A particle in a polyiamond of 31 triangles

·· ▼A ▲B ▼C ▲D ·· ▲E ·· ··
▼F ▲G ▼H ▲I ▼J ▲K ▼L ▲M ▼N
▲O ▼P ▲Q ▼R ▲S ▼T ▲U ▼V ▲W
▼X ▲Y ▼Z ▲a ▼b ▲c ▼d ·· ··
·· ·· ·· ▼e ·· ·· ·· ·· ··

These equilateral triangles of side 1 are joined along their common edges. Bound the lowest eigenvalue λ₁ of the continuum −∇² with hard walls. Which corners limit the accuracy?

Bounds are rounded outwards (lower ones down, upper ones up), and the tabulated levels μ are rounded down. Gaps come from the printed bounds.

The area is 31√3/4, so Faber–Krahn gives λ₁ ≥ 1.353. Along the three lattice directions, chord lengths ℓ are at most (5, 4, 4) in G, H, I, J, K, P, Q, R, S and T; (4, 4, 4) in Z, a and b; (5, 4, 3) in L and U. Each chord costs at least π²/ℓ², |∇ψ|² is 2/3 of the three squared derivatives' sum, and no triangle, listed or not, has a smaller Σ1/ℓ² than the first, so λ₁ ≥ (2π²/3)(1/25 + 1/16 + 1/16) ≥ 1.085.

Crouzeix–Raviart functions are linear on each triangle and match only at edge midpoints. Their lowest level μ obeys μu = 16u − 4s, where s sums u over the other edges of an edge's two triangles. By Collatz–Wielandt, the largest s/u for any positive u on the 37 inner edges bounds μ from below:

edge | u | s | s/u ≤
AB | 19 | 23 + 46 = 69 | 3.632
BC | 23 | 19 + 46 + 19 = 84 | 3.653
BH | 46 | 19 + 23 + 54 + 72 = 168 | 3.653
CD | 19 | 23 + 45 = 68 | 3.579
DJ | 45 | 19 + 75 + 69 = 163 | 3.623
EL | 26 | 57 + 38 = 95 | 3.654
FG | 29 | 54 + 50 = 104 | 3.587
GH | 54 | 46 + 29 + 50 + 72 = 197 | 3.649
GP | 50 | 29 + 54 + 35 + 64 = 182 | 3.640
HI | 72 | 46 + 54 + 75 + 88 = 263 | 3.653
IJ | 75 | 45 + 72 + 88 + 69 = 274 | 3.654
IR | 88 | 72 + 75 + 84 + 90 = 321 | 3.648
JK | 69 | 45 + 75 + 57 + 75 = 252 | 3.653
KL | 57 | 26 + 69 + 75 + 38 = 208 | 3.650
KT | 75 | 69 + 57 + 83 + 65 = 274 | 3.654
LM | 38 | 26 + 57 + 20 + 34 = 137 | 3.606
MN | 20 | 38 + 34 = 72 | 3.600
MV | 34 | 38 + 20 + 43 + 22 = 123 | 3.618
OP | 35 | 50 + 14 + 64 = 128 | 3.658
OX | 14 | 35 + 14 = 49 | 3.500
PQ | 64 | 50 + 35 + 84 + 64 = 233 | 3.641
QR | 84 | 88 + 64 + 64 + 90 = 306 | 3.643
QZ | 64 | 64 + 84 + 35 + 49 = 232 | 3.625
RS | 90 | 88 + 84 + 83 + 73 = 328 | 3.645
ST | 83 | 75 + 90 + 73 + 65 = 303 | 3.651
Sb | 73 | 90 + 83 + 52 + 40 = 265 | 3.631
TU | 65 | 75 + 83 + 43 + 36 = 237 | 3.647
UV | 43 | 34 + 65 + 36 + 22 = 157 | 3.652
Ud | 36 | 65 + 43 + 21 = 129 | 3.584
VW | 22 | 34 + 43 = 77 | 3.500
XY | 14 | 14 + 35 = 49 | 3.500
YZ | 35 | 64 + 14 + 49 = 127 | 3.629
Za | 49 | 64 + 35 + 52 + 28 = 179 | 3.654
ab | 52 | 73 + 49 + 28 + 40 = 190 | 3.654
ae | 28 | 49 + 52 = 101 | 3.608
bc | 40 | 73 + 52 + 21 = 146 | 3.650
cd | 21 | 36 + 40 = 76 | 3.620

So μ ≥ 16 − 4×128/35 = 48/35, from OP. Liu's bound 1/λ₁ ≤ 1/μ + (0.1893h)² allows for what such functions miss on triangles of side h. With h = 1 it gives λ₁ ≥ 1.307. From above, take a continuous piecewise linear ψ with these values on the lattice with h = 1/2, where dots lie on the wall:

     ·   ·   ·   ·   ·       ·
       ·   2   5   4   ·   ·   ·
 ·   ·   ·   8  10   8   ·   3   ·   ·   ·
   ·   4  10  15  16  12   8   5   2   ·
     ·   9  16  19  19  15  10   5   ·
   ·   7  14  19  20  18  13   7   2   ·
 ·   4   9  14  16  16  13   7   ·   ·   ·
   ·   4   7   9  10   8   5   ·
     ·   ·   ·   4   ·   ·   ·
               ·   ·
                 ·

With Σψ² = 5451 and Σψψ′ = 14555 over neighbouring pairs, λ₁ ≤ 32(16353 − 14555)/(16353 + 14555) ≤ 1.862. On finer meshes, the same two methods give:

h | edges | μ | lower | upper | gap/upper | time
1/2 | 167 | 1.6017 | 1.579 | 1.851 | 15% | 10 ms
1/4 | 706 | 1.6663 | 1.660 | 1.757 | 5.5% | 20 ms
1/8 | 2900 | 1.691 | 1.689 | 1.726 | 2.1% | 70 ms
1/16 | 11752 | 1.7008 | 1.700 | 1.715 | 0.87% | 0.9 s (also bounding λ₂ to λ₅)

The finest mesh also proves λ₂ ≥ ρ = 3.69. For a normalized trial state u of energy Λ < ρ and a field σ with div σ = −Λu, let η² = ∫|σ − ∇u|². Lehmann–Goerisch gives 1/λ₁ ≤ 1/Λ + ρη²/(Λ²(ρ − Λ)).

degree | triangles | η² | lower | upper Λ | gap/upper | time
2 | 124 | 0.026 | 1.678 | 1.726 | 2.8% | 30 ms
4 | 124 | 0.0062 | 1.699 | 1.7112 | 0.71% | 40 ms
2 | 276, graded | 0.0036 | 1.7038 | 1.7105 | 0.39% | 30 ms
4 | 428, graded | 3.0×10⁻⁵ | 1.707285 | 1.707341 | 0.0033% | 80 ms

At a corner of angle θ, ψ grows as r to the power 180°/θ. With degree 4 and no grading, the small triangles that touch singular corners hold these shares of η²:

corner shared by | angle | exponent | share
DEJKL | 300° | 3/5 | 49.6%
ABFGH | 300° | 3/5 | 29.3%
abce | 240° | 3/4 | 5.5%
YZae | 240° | 3/4 | 4.7%
FGOP | 240° | 3/4 | 4.6%
UVWd | 240° | 3/4 | 3.2%
ELMN | 240° | 3/4 | 1.5%
MNVW | 240° | 3/4 | 1.2%
the other four together | – | – | 0.1%

The rest of the mesh holds 0.3%.